Uncertainty principles compared for a Coulomb-plus-quadratic potential in five dimensions

(a) A particle in five dimensions has H = −∇² + V with V = r² − 1/r (ħ²/2m = 1). E₀ is its lowest energy with angular momentum ℓ = 1. Find which inequalities for the kinetic energy T bound E₀, and how well.
(b) As in (a), with V = r² − 10/r.
(c) As in (a), with V = r² − 16/r.

Bounds are rounded outwards (lower ones down, upper ones up). Gaps and percentages come from the rounded numbers as printed.

(a) Writing ψ = rYf(r), with Y a spherical harmonic, makes f a radial function in 7 dimensions, with ∇²f = f″ + 6f′/r and weight r⁶.

The radial field r^q has divergence (q + 6)r^(q − 1), so Cauchy–Schwarz gives 4T⟨r^(2q)⟩ ≥ (q + 6)²⟨r^(q − 1)⟩². The power means ⟨r^k⟩^(1/k) grow with k.

Hardy, q = −1. T ≥ (25/4)⟨1/r²⟩, so H ≥ U = r² − 1/r + 25/(4r²), and
  r²(U − 13/3) = r⁴ − 13r²/3 − r + 25/4 = (r² − 7/3)² + (1/3)(r − 3/2)² + 1/18 ≥ 0
gives E₀ ≥ 13/3 > 4.3333.

Coulomb, q = 0. With s = 1/⟨1/r⟩, T ≥ 9/s², while ⟨r²⟩ ≥ s² and ⟨1/r⟩ = 1/s. So ⟨H⟩ ≥ F = s² − 1/s + 9/s², and
  s²(F − 43/8) = s⁴ − 43s²/8 − s + 9 = (s² − 17/6)² + (7/24)(s − 12/7)² + 29/252 ≥ 0
gives E₀ ≥ 43/8 = 5.375.

Heisenberg, q = 1. With s = √⟨r²⟩, T ≥ 49/(4s²). But ⟨1/r⟩ ≥ 1/s points the wrong way for −1/r, so the minimum of s² − 1/s + 49/(4s²), about 6.460, is not shown to be a bound. Numerically it lies above E₀.

Sharing T. A share α holds off the attraction, as αT − ⟨1/r⟩ ≥ −1/(36α) by q = 0, and the rest uses q = 1, with s = √⟨r²⟩ and T ≥ 49/(4s²). The best share is near 0.087. For α = 1/12 the rest is at least F = s² + 539/(48s²), and
  s²(F − 67/10) = s⁴ − 67s²/10 + 539/48 = (s² − 67/20)² + 1/150 ≥ 0
gives E₀ ≥ −1/3 + 67/10 = 191/30 > 6.3666.

Upper bound. The mean energy of any trial state is at least E₀. The state f = e^(−a²r²/2) has ⟨rⁿ⁺²⟩/⟨rⁿ⟩ = (n + 7)/(2a²) and ⟨r⟩ = 16/(5√π·a), and kinetic energy 7a²/2. So ⟨H⟩ = 7a²/2 + 7/(2a²) − 16a/(15√π), which has a minimum near a = 1.02, and a = 41/40 gives E₀ ≤ 11767/3200 + 5600/1681 − 82/(75√π) < 6.3917.

So 6.3666 ≤ E₀ ≤ 6.3917, a gap of 0.69% of the kinetic energy (3.66). Numerically (uncertified) E₀ ≈ 6.39040. On the same scale the lower bounds 4.3333, 5.3750 and 6.3666 miss it by 56%, 28% and 0.65%, and the upper by 0.036%.

(b) Hardy, q = −1. T ≥ (25/4)⟨1/r²⟩, so H ≥ U = r² − 10/r + 25/(4r²), and
  r²(U + 14/5) = r⁴ + 14r²/5 − 10r + 25/4 = (r − 1)²(r² + 2r + 5) + (4/5)(r − 5/4)² ≥ 0
gives E₀ ≥ −14/5 = −2.8.

Coulomb, q = 0. With s = 1/⟨1/r⟩, T ≥ 9/s², while ⟨r²⟩ ≥ s² and ⟨1/r⟩ = 1/s. So ⟨H⟩ ≥ F = s² − 10/s + 9/s², and
  s²(F + 11/16) = s⁴ + 11s²/16 − 10s + 9 = (s² − 8/5)² + (311/80)(s − 400/311)² + 71/7775 ≥ 0
gives E₀ ≥ −11/16 > −0.688.

Heisenberg, q = 1. With s = √⟨r²⟩, T ≥ 49/(4s²). But ⟨1/r⟩ ≥ 1/s points the wrong way for −10/r, so the minimum of s² − 10/s + 49/(4s²), about 1.026, is not shown to be a bound. Numerically it lies above E₀.

Sharing T. A share α holds off the attraction, as αT − 10⟨1/r⟩ ≥ −25/(9α) by q = 0, and the rest uses q = 1, with s = √⟨r²⟩ and T ≥ 49/(4s²). The best share is near 0.67. For α = 2/3 the rest is at least F = s² + 49/(12s²), and
  s²(F − 4) = s⁴ − 4s² + 49/12 = (s² − 2)² + 1/12 ≥ 0
gives E₀ ≥ −25/6 + 4 = −1/6 > −0.167.

Upper bound. Take f = φ = r e^(−10r/3), so that f′/φ = 1/r − 10/3. Averaging over the normalized φ², ⟨rⁿ⁺¹⟩/⟨rⁿ⟩ = 3(n + 9)/20, so ⟨1/r²⟩ = 50/63, ⟨1/r⟩ = 5/6 and ⟨r²⟩ = 81/40. Then
  kinetic = ⟨100/9 − 20/(3r) + 1/r²⟩ = 100/9 − 50/9 + 50/63 = 400/63
  potential = ⟨r² − 10/r⟩ = 81/40 − 25/3 = −757/120
and E₀ ≤ 400/63 − 757/120 = 103/2520 < 0.041.

So −0.167 ≤ E₀ ≤ 0.041, a gap of 3.4% of the kinetic energy (6.16). Numerically (uncertified) E₀ ≈ 0.0091. On the same scale the lower bounds −2.800, −0.688 and −0.167 miss it by 46%, 11% and 2.9%, and the upper by 0.52%.

(c) Hardy, q = −1. T ≥ (25/4)⟨1/r²⟩, so H ≥ U = r² − 16/r + 25/(4r²), and
  r²(U + 29/3) = r⁴ + 29r²/3 − 16r + 25/4 = (r² − 1/2)² + (32/3)(r − 3/4)² ≥ 0
gives E₀ ≥ −29/3 > −9.667.

Coulomb, q = 0. With s = 1/⟨1/r⟩, T ≥ 9/s², while ⟨r²⟩ ≥ s² and ⟨1/r⟩ = 1/s. So ⟨H⟩ ≥ F = s² − 16/s + 9/s², and
  s²(F + 6) = s⁴ + 6s² − 16s + 9 = (s − 1)²(s² + 2s + 9) ≥ 0
gives E₀ ≥ −6.

Heisenberg, q = 1. With s = √⟨r²⟩, T ≥ 49/(4s²). But ⟨1/r⟩ ≥ 1/s points the wrong way for −16/r, so the minimum of s² − 16/s + 49/(4s²), about −3.399, is not shown to be a bound. Numerically it lies above E₀.

Sharing T. A share α holds off the attraction, as αT − 16⟨1/r⟩ ≥ −64/(9α) by q = 0, and the rest uses q = 1, with s = √⟨r²⟩ and T ≥ 49/(4s²). The best share is near 0.86. For α = 7/8 the rest is at least F = s² + 49/(32s²), and
  s²(F − 37/15) = s⁴ − 37s²/15 + 49/32 = (s² − 37/30)² + 73/7200 ≥ 0
gives E₀ ≥ −512/63 + 37/15 = −1783/315 > −5.661.

Upper bound. The state f = e^(−ar) has ⟨rⁿ⁺¹⟩/⟨rⁿ⟩ = (n + 7)/(2a), and kinetic energy a². So ⟨H⟩ = a² + 14/a² − 16a/3, which has a minimum near a = 3.13, and a = 3 gives E₀ ≤ 9 + 14/9 − 16 = −49/9 < −5.444.

A more flexible state does better. Take f = (1 + 9r/4)φ with φ = e^(−15r/4), so that f′/φ = −135r/16 − 3/2. Averaging over the normalized φ², ⟨rⁿ⁺¹⟩/⟨rⁿ⟩ = 2(n + 7)/15, so ⟨1/r⟩ = 5/4, ⟨r⟩ = 14/15, ⟨r²⟩ = 224/225, ⟨r³⟩ = 448/375 and ⟨r⁴⟩ = 1792/1125. Then
  norm = ⟨81r²/16 + 9r/2 + 1⟩ = 126/25 + 21/5 + 1 = 256/25
  kinetic = ⟨18225r²/256 + 405r/16 + 9/4⟩ = 567/8 + 189/8 + 9/4 = 387/4
  potential = ⟨81r⁴/16 + 9r³/2 + r² − 81r − 72 − 16/r⟩ = 1008/125 + 672/125 + 224/225 − 378/5 − 72 − 20 = −34462/225
and E₀ ≤ (387/4 − 34462/225)/(256/25) = −50773/9216 < −5.509.

So −5.661 ≤ E₀ ≤ −5.509, a gap of 1.6% of the kinetic energy (9.63). Numerically (uncertified) E₀ ≈ −5.5185. On the same scale the lower bounds −9.667, −6.000 and −5.661 miss it by 43%, 5.0% and 1.5%, and the upper bounds −5.444 and −5.509 by 0.77% and 0.099%.